Thermal correlation of the spin-½ XXZ model on the prismatic pentagonal lattice with two types of bond at T = 20

The infinite prismatic pentagonal lattice has sites A, B and C in each cell (x,y). With a bare letter meaning cell 0, the bonds of type 1 are the translates of A–B, A–B(−1,0), A–C(0,−1) and B–C; those of type 2 are the translates of C–C(1,0). Each site has Pauli matrices X, Y, Z, and H is the sum of XᵢXⱼ + YᵢYⱼ + 3 ZᵢZⱼ over bonds of type 1 and 2 XᵢXⱼ + 2 YᵢYⱼ + 6 ZᵢZⱼ over bonds of type 2. Bound ⟨Z₁Z₂⟩, where spin 1 is on C and spin 2 is on C(1,0), in any equilibrium state at temperature T = 20 that has all of H's symmetries.

Bounds are rounded outwards (lower ones down, upper ones up), unless marked "about". Gaps come from the printed numbers.

In equilibrium no local operator a can lower the free energy, which gives the energy–entropy balance ⟨a†[H,a]⟩/T ≥ ⟨a†a⟩ ln(⟨a†a⟩/⟨aa†⟩). The right side is convex, and so at least its tangent (1 + t)⟨a†a⟩ − c⟨aa†⟩ whenever c ≥ eᵗ.

Number the nearby sites 3 = A(0,1), 4 = B, 5 = C(−1,0), 6 = A(1,1), 7 = B(1,0), 8 = C(2,0). Then [H, X₁] = −2iZ₁Y₃ + 6iY₁Z₃ − 2iZ₁Y₄ + 6iY₁Z₄ − 4iZ₁Y₂ − 4iZ₁Y₅ + 12iY₁Z₂ + 12iY₁Z₅ and [H, Z₁] = −2iY₁X₃ + 2iX₁Y₃ − 2iY₁X₄ + 2iX₁Y₄ − 4iY₁X₂ − 4iY₁X₅ + 4iX₁Y₂ + 4iX₁Y₅, and so on. Symmetry, with complex conjugation, reduces the averages needed below to m₁ = ⟨Z₁Z₂⟩, m₂ = ⟨X₁X₂⟩, m₃ = ⟨X₁X₃⟩, m₄ = ⟨Z₁Z₃⟩, m₅ = ⟨X₂X₃⟩, m₆ = ⟨X₂X₅⟩, m₇ = ⟨Z₂Z₃⟩ and m₈ = ⟨Z₂Z₅⟩. Each inequality is scaled to whole numbers.

For a lower bound:
a = X₂ + X₁ + iY₁Z₂ + iZ₁Y₂ has ⟨a†a⟩ = 4 − 4m₁ + 8m₂, ⟨aa†⟩ = 4 + 4m₁ and ⟨a†[H,a]⟩ = 32 − 80m₁ + 32m₂ − 32m₃ − 48m₄ − 32m₅ − 32m₆ + 48m₇ + 48m₈, and with t = 2, c = 15/2 gives 49 + 95m₁ − 56m₂ − 4m₃ − 6m₄ − 4m₅ − 4m₆ + 6m₇ + 6m₈ ≥ 0.
a = X₂ − X₁ − iY₁Z₂ + iZ₁Y₂ has ⟨a†a⟩ = 4 − 4m₁ − 8m₂, ⟨aa†⟩ = 4 + 4m₁ and ⟨a†[H,a]⟩ = 64 − 112m₁ − 160m₂ − 32m₃ − 48m₄ + 32m₅ + 32m₆ + 48m₇ + 48m₈, and with t = 2, c = 15/2 gives 53 + 91m₁ + 40m₂ − 4m₃ − 6m₄ + 4m₅ + 4m₆ + 6m₇ + 6m₈ ≥ 0.
Added with weights 3, 4, these make 359 + 649m₁ − 8m₂ − 28m₃ − 42m₄ + 4m₅ + 4m₆ + 42m₇ + 42m₈ ≥ 0. As no m exceeds 1 in size, m₁ ≥ −529/649, about −0.815.

For an upper bound:
a = X₂ − X₁ + iY₁Z₂ − iZ₁Y₂ has ⟨a†a⟩ = 4 + 4m₁, ⟨aa†⟩ = 4 − 4m₁ − 8m₂ and ⟨a†[H,a]⟩ = −64 − 112m₁ − 32m₂ − 32m₃ − 48m₄ − 48m₇ − 48m₈, and with t = 1/4, c = 9/7 gives −107 − 551m₁ − 416m₂ − 56m₃ − 84m₄ − 84m₇ − 84m₈ ≥ 0.
a = X₂ + X₁ − iY₁Z₂ − iZ₁Y₂ has ⟨a†a⟩ = 4 + 4m₁, ⟨aa†⟩ = 4 − 4m₁ + 8m₂ and ⟨a†[H,a]⟩ = −32 − 80m₁ − 32m₂ − 32m₃ − 48m₄ − 48m₇ − 48m₈, and with t = 1/2, c = 5/3 gives −7 − 125m₁ + 88m₂ − 12m₃ − 18m₄ − 18m₇ − 18m₈ ≥ 0.
The positive operator (1 + Z₂Z₅)(1 − Z₁Z₅) gives 1 − 2m₁ + m₈ ≥ 0.
The positive operator (1 + Z₂Z₃)(1 + Z₁Z₃) gives 1 + m₁ + m₄ + m₇ ≥ 0.
Added with weights 3, 14, 483, 483, these make 547 − 3886m₁ − 16m₂ − 336m₃ − 21m₄ − 21m₇ − 21m₈ ≥ 0. As no m exceeds 1 in size, m₁ ≤ 481/1943, about 0.248.

Imposing this for every a on k connected sites, at 12 equally spaced t up to ±1.1, with stationarity and positive density matrices on k + 1 sites, is a semidefinite program. Gaps are relative to the size of a 14-site cluster's uncertified −0.29.
k | shapes of k sites | unknown averages | m₁ ≥ | m₁ ≤ | gap | time
1 | 2 | 6 | −1.000 | 0.718 | 592% | 0.2 s
2 | 3 | 16 | −0.684 | −0.030 | 226% | 0.4 s
3 | 5 | 154 | −0.516 | −0.143 | 129% | 6 s

At k = 3, the range is [−1.000, 1.000] without the balance inequalities, [−0.972, −0.091] with only the negative t, [−0.517, −0.128] with only the positive t, and [−0.573, −0.140] with four t up to ±0.9. Leaving out stationarity changes neither end by as much as 0.001. At other temperatures, with the t spaced to suit, it is [−0.085, −0.066] at T = 80, [−0.198, −0.112] at T = 40, [−0.941, −0.086] at T = 10 and [−0.983, 0.035] at T = 5.